Bounds on the lowest ²A₁ and ⁴E levels of HeH₅⁴⁺ (centred trigonal bipyramid, R = 2 bohr)

Three electrons move in the continuum around fixed nuclei: He and H(2) are the poles of a trigonal bipyramid and H(3), H(4) and H(5) its equator, all at a distance R from H(1) at its centre, where R = 2. In atomic units Ĥ = h₁ + h₂ + h₃ + 1/r₁₂ + 1/r₁₃ + 1/r₂₃, with h = −∇²/2 − 1/r_H(1) − 2/r_He − 1/r_H(2) − 1/r_H(3) − 1/r_H(4) − 1/r_H(5). Energies omit the nuclear repulsion, 4·1/2 + 2/2 + 3·1/2.8284 + 3·2/2.8284 + 3·1/3.4641 + 2/4 ≈ 7.548. The point group is C3v, with H(1) at (0, 0, −0.29), He at (0, 0, 1.71), H(2) at (0, 0, −2.29) and H(3) at (2.00, 0, −0.29) and the others placed by symmetry. In each of the sectors ²A₁ (totally symmetric) and ⁴E (transforming like x), the levels are E₀ ≤ E₁ ≤ …, with each multiplet counted once. Enclose E₀.

Bounds are rounded outwards (lower ones and ρ down, upper ones up). Percentage gaps come from the printed numbers.

The simplest bound unites the centres. With the hydrogen-like g_A = −∇²/2 − 7/r_A, h = (1/7)g_H(1) + (2/7)g_He + (1/7)g_H(2) + (1/7)g_H(3) + (1/7)g_H(4) + (1/7)g_H(5), so dropping the repulsion and filling each g's shells gives at least −55.125 for doublets (1s² 2s) and −36.75 for quartets (1s 2s 2p). The states of h below −1.25 are counted by the eigenvalues above 1 of its Birman–Schwinger kernel. Expanding that in 1710 Sturmians, with a bound on the rest, shows that eigenvalue number 23 is at most 0.972, so there are only 22: 9×a₁ + 6×e + a₂. Gaussian orbitals |i⟩ approximate those, and 2×e + 3×a₁ more allow for correlation. Bounds on their residuals prove h ≥ Σ eᵢ|i⟩⟨i| − 1.25(1 − P), where P projects on all 29. These are the main ones used below, with their radius about the centre of charge, their mean inverse distance from each kind of centre (which shows where they sit) and their e:

orbital | √⟨r²⟩ | ⟨1/r_H(1)⟩ | ⟨1/r_He⟩ | ⟨1/r_H(2)⟩ | ⟨1/r_H(3)⟩ | e
1a₁ | 1.71 | 0.63 | 1.77 | 0.28 | 0.39 | −3.891
2a₁ | 1.51 | 1.10 | 0.73 | 0.50 | 0.49 | −3.276
1e | 2.02 | 0.59 | 0.43 | 0.37 | 0.58 | −2.638
3a₁ | 2.25 | 0.60 | 0.43 | 1.02 | 0.39 | −2.441
4a₁ | 2.3 | 0.72 | 0.40 | 0.35 | 0.55 | −2.230
2e | 2.4 | 0.46 | 0.55 | 0.31 | 0.43 | −2.002
3e | 2.5 | 0.48 | 0.37 | 0.39 | 0.42 | −1.873

Without repulsion a configuration has its bare energy, the sum of its e. Bazley's projection restores part of the repulsion: by Cauchy–Schwarz, 1/r₁₂ is at least the operator that is (Q r₁₂ Q)⁻¹ on a set Q of orbital pairs and 0 elsewhere. One use of it is to split Ĥ into pairs, as half the sum of hᵢ + hⱼ + 2/rᵢⱼ. Each term is then above −6.312 (³A₁) as a triplet and −6.422 (¹A₁) as a singlet. That gives (3/4)(−6.312 − 6.422) ≥ −9.551 for doublets, which have on average 3/2 pairs of each kind, and (3/2)(−6.312) ≥ −9.468 for quartets, whose three pairs are all triplets. With the three projected repulsions kept together, a state with an electron outside P is only known to lie above the other two electrons' bound plus that electron's −1.25. That is a ceiling on the bounds, at −6.973 − 1.25 = −8.223 for doublets and −6.724 − 1.25 = −7.974 for quartets. With all pairs in Q, the sectors with the lowest bounds are:

sector | lowest configuration | bare | configurations | E₀ ≥
²A₁ | (1a₁)² 2a₁ | −3.891 − 3.891 − 3.276 = −11.058 | 1584 | −9.233
²E | (1a₁)² 1e | −3.891 − 3.891 − 2.638 = −10.420 | 2696 | −8.783
²A₂ | 1a₁ (1e)² | −3.891 − 2.638 − 2.638 = −9.167 | 1144 | ceiling
⁴E | 1a₁ 2a₁ 1e | −3.891 − 3.276 − 2.638 = −9.805 | 1212 | −8.551
⁴A₁ | 1a₁ 2a₁ 3a₁ | −3.891 − 3.276 − 2.441 = −9.608 | 648 | −8.411
⁴A₂ | 1a₁ (1e)² | −3.891 − 2.638 − 2.638 = −9.167 | 582 | −8.005

The next bare energies in ²A₁ are 1a₁ (2a₁)² at −10.443, (1a₁)² 3a₁ at −10.223 and (1a₁)² 4a₁ at −10.012. The next bare energies in ⁴E are 1a₁ 2a₁ 2e at −9.169, 1a₁ 2a₁ 3e at −9.040 and 1a₁ 1e 3a₁ at −8.970. With Q limited to pairs of the lowest orbitals (57 s in all), the ceiling and the first two levels' bounds are:

orbitals | ²A₁ ceiling | E₀ ≥ | E₁ ≥ | ⁴E ceiling | E₀ ≥ | E₁ ≥
2 | −8.272 | −9.464 | −9.332 | −8.003 | −9.392 | −8.972
4 | −8.269 | −9.461 | −9.326 | −8.003 | −8.756 | −8.627
5 | −8.267 | −9.316 | −9.248 | −7.993 | −8.746 | −8.617
8 | −8.257 | −9.302 | −8.948 | −7.988 | −8.612 | −8.588
12 | −8.247 | −9.277 | −8.916 | −7.981 | −8.572 | −8.255
22 | −8.243 | −9.270 | −8.909 | −7.980 | −8.562 | ceiling
26 | −8.238 | −9.260 | −8.902 | −7.979 | −8.557 | ceiling
29 | −8.223 | −9.233 | −8.880 | −7.974 | −8.551 | ceiling

For a normalized ψ of K symmetrized correlated Gaussians, λ = ⟨Ĥ⟩ is an upper bound and r = (Ĥ − λ)ψ is the residual. If λ < ρ ≤ E₁, then (Ĥ − E₀)(Ĥ − ρ) ≥ 0, which gives Temple's E₀ ≥ λ − ‖r‖²/(ρ − λ). Even with half its kinetic energy, h is certified to stay above −7.5. So with T the electrons' kinetic energy and any s > 0, Ĥ + c ≥ (T + s)/2 for c = 22.5 + s/2. Dividing the product by Ĥ + c discounts the residual's short wavelengths, and gives the weighted bound E₀ ≥ λ − μ(ρ + c)/(ρ − λ) for a certified μ ≥ 2⟨r|(T + s)⁻¹|r⟩. Both norms are rounded up far enough to cover the rounding of λ.

²A₁ has ρ = −8.88, s = 5 and c = 25:

K | λ | ‖r‖² | μ | Temple's bound | weighted bound | seconds
1 | −8.661 | 6.85 | 0.525 | no bound | no bound | 0.1
2 | −8.902 | 6.54 | 0.241 | −306.2 | −185.490 | 0.3
4 | −8.987 | 5.21 | 0.147 | −57.7 | −31.134 | 0.8
8 | −9.074 | 4.36 | 0.0986 | −31.6 | −17.267 | 2.0
16 | −9.115 | 3.38 | 0.0579 | −23.5 | −13.087 | 5.7
32 | −9.143 | 2.26 | 0.0237 | −17.74 | −10.596 | 24
64 | −9.153 | 1.36 | 0.00810 | −14.14 | −9.632 | 86

In the last row ρ − λ = 0.273, so the weighted bound subtracts 0.00810·16.12/0.273 ≤ 0.479.

⁴E has ρ = −7.974, s = 5 and c = 25:

K | λ | ‖r‖² | μ | Temple's bound | weighted bound | seconds
1 | −8.067 | 5.73 | 0.477 | −69.7 | −95.394 | 0.2
2 | −8.312 | 5.59 | 0.220 | −24.9 | −19.395 | 0.5
4 | −8.411 | 5.41 | 0.160 | −20.8 | −14.645 | 0.9
8 | −8.475 | 3.28 | 0.0631 | −15.03 | −10.620 | 2.1
16 | −8.509 | 2.22 | 0.0303 | −12.66 | −9.474 | 6.6
32 | −8.522 | 1.39 | 0.0117 | −11.06 | −8.886 | 27
64 | −8.528 | 0.941 | 0.00417 | −10.23 | −8.657 | 93

In the last row ρ − λ = 0.554, so the weighted bound subtracts 0.00417·17.026/0.554 ≤ 0.129.

Here are the lower bounds together. In brackets is each one's gap to the best upper bound, relative to the ionization energy (the ion's ground energy, from a separate trial function, less this level's upper bound: −6.941 + 9.153 = 2.212 for ²A₁) and the mean electron repulsion (1.197 for ⁴E).

method | ²A₁ | ⁴E
united centres | −55.125 (2078%) | −36.75 (2358%)
bare | −11.058 (86%) | −9.805 (107%)
pairs | −9.551 (18%) | −9.468 (79%)
Bazley, 29 orbitals | −9.233 (3.6%) | −8.551 (1.9%)
Temple | −14.14 (225%) | −10.23 (142%)
weighted | −9.632 (22%) | −8.657 (11%)
E₀ ∈ | [−9.233, −9.153] | [−8.551, −8.528]

⁴E − ²A₁ is in [0.602, 0.705], and the first row whose bound on ⁴E proves that order is "Bazley, 29 orbitals". Adding at least 7.548 for the centres puts ²A₁ above −1.685, at least 1.662 above separated ground-state He + H + H⁺ + H⁺ + H⁺ + H⁺ (at most −(2 − 5/16)² − 1/2 ≤ −3.347, by a screened 1s² trial function). Adding at least 7.548 for the centres puts ⁴E above −1.003, at least 1.997 above separated ground-state He⁺ + H + H + H⁺ + H⁺ + H⁺ (−2 − 1/2 − 1/2 = −3). The lowest doublet is ²A₁, as the same methods give ²E ≥ −8.783 and at least −8.223 in every other sector. The lowest quartet is ⁴E, as the same methods give ⁴A₁ ≥ −8.411 and ⁴A₂ ≥ −8.005. The last trial functions have these means, which are not bounds (Σ runs over the electrons or their pairs, and equivalent centres are averaged):

state | kinetic energy | r₁₂ | Σ1/rᵢⱼ | Σ1/r_H(1) | Σ1/r_He | Σ1/r_H(2) | Σ1/r_H(3)
²A₁ | 3.388 | 2.39 | 1.631 | 2.276 | 3.373 | 1.262 | 1.297
⁴E | 3.577 | 2.80 | 1.197 | 2.098 | 2.823 | 1.198 | 1.454